Freezing one spin at a time: a lower bound for a C₉H₉ cation with one pentagon in the Hubbard model

The neutral parent is C₉H₉, with the SMILES [CH2]C1=C(C=C)C=CC1=C. Its nine carbons, numbered in that order, have one π orbital each, and the nine bonds are 1–2–3–4–5, 6–7–8–9, 2–8 and 3–6. The Hamiltonian is H = −t Σ hᵢⱼ + U Σ nᵢ↑nᵢ↓, where hᵢⱼ = Σσ (c†ᵢσ cⱼσ + h.c.) hops along a bond. Here t = 1 and U = 6, so energies are in units of t.

We bound E₀, the lowest energy of this finite lattice model with eight π electrons, from below using only 9×9 matrices.

Bounds are rounded outwards (lower ones down, upper ones up), unless marked “about”. Gaps and percentages come from the printed numbers.

The Hückel levels are −2.311, −1.427, −1, −0.735, 0, 0.534, 1, 1.837 and 2.103, so eight free electrons close a shell below a gap of 0.735. Minimizing the one-body part and the interaction separately gives about −10.95. From above, the best determinant found, which breaks spin symmetry with |n↑ − n↓| up to 0.94, gives −3.821 and a Lanczos vector of spin 0 over 15,876 determinants gives E₀ ≤ −5.216, a correlation energy of 1.395.

Every multiplet has a state with four electrons of each spin. Write H = H↑ + H↓, where H↑ has the up spins' one-body terms and half of the interaction. The down electrons don't move in H↑ (a Falicov–Kimball model), so its minimum is found by freezing them on four atoms, raising those by 3, and filling the lowest four levels. H↓ has the same minimum. There are 126 patterns, and all were bounded in interval arithmetic in <0.01 s. These are the lowest eight and the highest two. A bond is cut if just one of its ends holds a frozen electron.

frozen on | equivalent patterns | bonds cut | moving electrons there | energy ≥
{1, 5, 7, 9} | 1 | 5 | 0.33 | −3.1430
{1, 3, 5, 9} | 1 | 6 | 0.35 | −3.1061
{1, 4, 7, 9} | 1 | 6 | 0.35 | −3.0450
{1, 4, 6, 9} | 1 | 6 | 0.34 | −3.0252
{3, 5, 7, 9} | 1 | 7 | 0.37 | −3.0076
{1, 3, 5, 7} | 1 | 7 | 0.36 | −2.9945
{1, 3, 5, 6} | 1 | 5 | 0.32 | −2.9927
{1, 5, 6, 9} | 1 | 5 | 0.34 | −2.9900
{2, 4, 6, 8} | 1 | 8 | 0.51 | −2.1759
{2, 3, 6, 7} | 1 | 4 | 0.41 | −2.1606

With {1, 5, 7, 9} frozen, the filled levels are −2.034, −0.996, −0.303 and 0.190, and the next is 1.568. Before rounding, the filled levels add up to the table's first energy, so E₀ ≥ 2×(−3.1430) = −6.2860. That closes 81% of the distance from −10.95 to the upper bound and leaves 77% of the correlation energy.

Nothing yet makes the frozen and the moving electrons share one density, as the two spins do at Sᶻ = 0 in any multiplet. Adding Σ wᵢ(nᵢ↑ − nᵢ↓) to H↑ and subtracting it from H↓ leaves H unchanged, and keeps the halves mirror images. A moving electron now pays wᵢ and a frozen one −wᵢ. The table gives densities per spin and atom for the pattern above, each rounded on its own, and tuned values of w, with w₁ = 0.

atom | frozen | moving | trial state | w
1 | 1 | 0.06 | 0.46 | 0
2 | 0 | 0.73 | 0.43 | 0.15
3 | 0 | 0.53 | 0.40 | 0.15
4 | 0 | 0.81 | 0.46 | 0.11
5 | 1 | 0.07 | 0.47 | 0.01
6 | 0 | 0.79 | 0.44 | 0.08
7 | 1 | 0.14 | 0.44 | 0.08
8 | 0 | 0.81 | 0.45 | 0.17
9 | 1 | 0.07 | 0.46 | 0

lowest patterns now | bonds cut | filled levels' sum ≥ | Σw over the pattern | energy ≥
{1, 5, 7, 8} | 5 | −2.5971 | 0.26 | −2.8571
{1, 3, 7, 8} | 7 | −2.4557 | 0.4 | −2.8557
{1, 3, 5, 6} | 5 | −2.6136 | 0.24 | −2.8536
{2, 6, 7, 9} | 6 | −2.5424 | 0.31 | −2.8524
{3, 5, 7, 9} | 7 | −2.6117 | 0.24 | −2.8517
{4, 6, 7, 9} | 5 | −2.5807 | 0.27 | −2.8507

So E₀ ≥ 2×(−2.8571) = −5.7142, and the gap shrinks by 53%, to 36% of the correlation energy. For other U and electron numbers N the same steps give:

U | N | a lowest pattern at w = 0 | bonds cut | E₀ ≥ | with tuned w | E₀ ≤ (determinant)
−4 | 8 | {2, 4, 6, 8} | 8 | −21.713 | −21.425 | −19.890
0.5 | 8 | {1, 3, 5, 9} | 6 | −10.224 | −10.105 | −10.043
2 | 8 | {1, 5, 7, 9} | 5 | −8.542 | −8.166 | −7.358
4 | 8 | {1, 5, 7, 9} | 5 | −7.132 | −6.610 | −4.914
8 | 8 | {1, 5, 7, 9} | 5 | −5.750 | −5.176 | −3.235
16 | 8 | {1, 5, 7, 9} | 5 | −4.792 | −4.265 | −2.512
6 | 6 | {1, 5, 9} | 3 | −8.136 | −7.293 | −5.330
6 | 10 | {1, 2, 4, 6, 8} | 7 | −0.104 | 0.188 | 2.115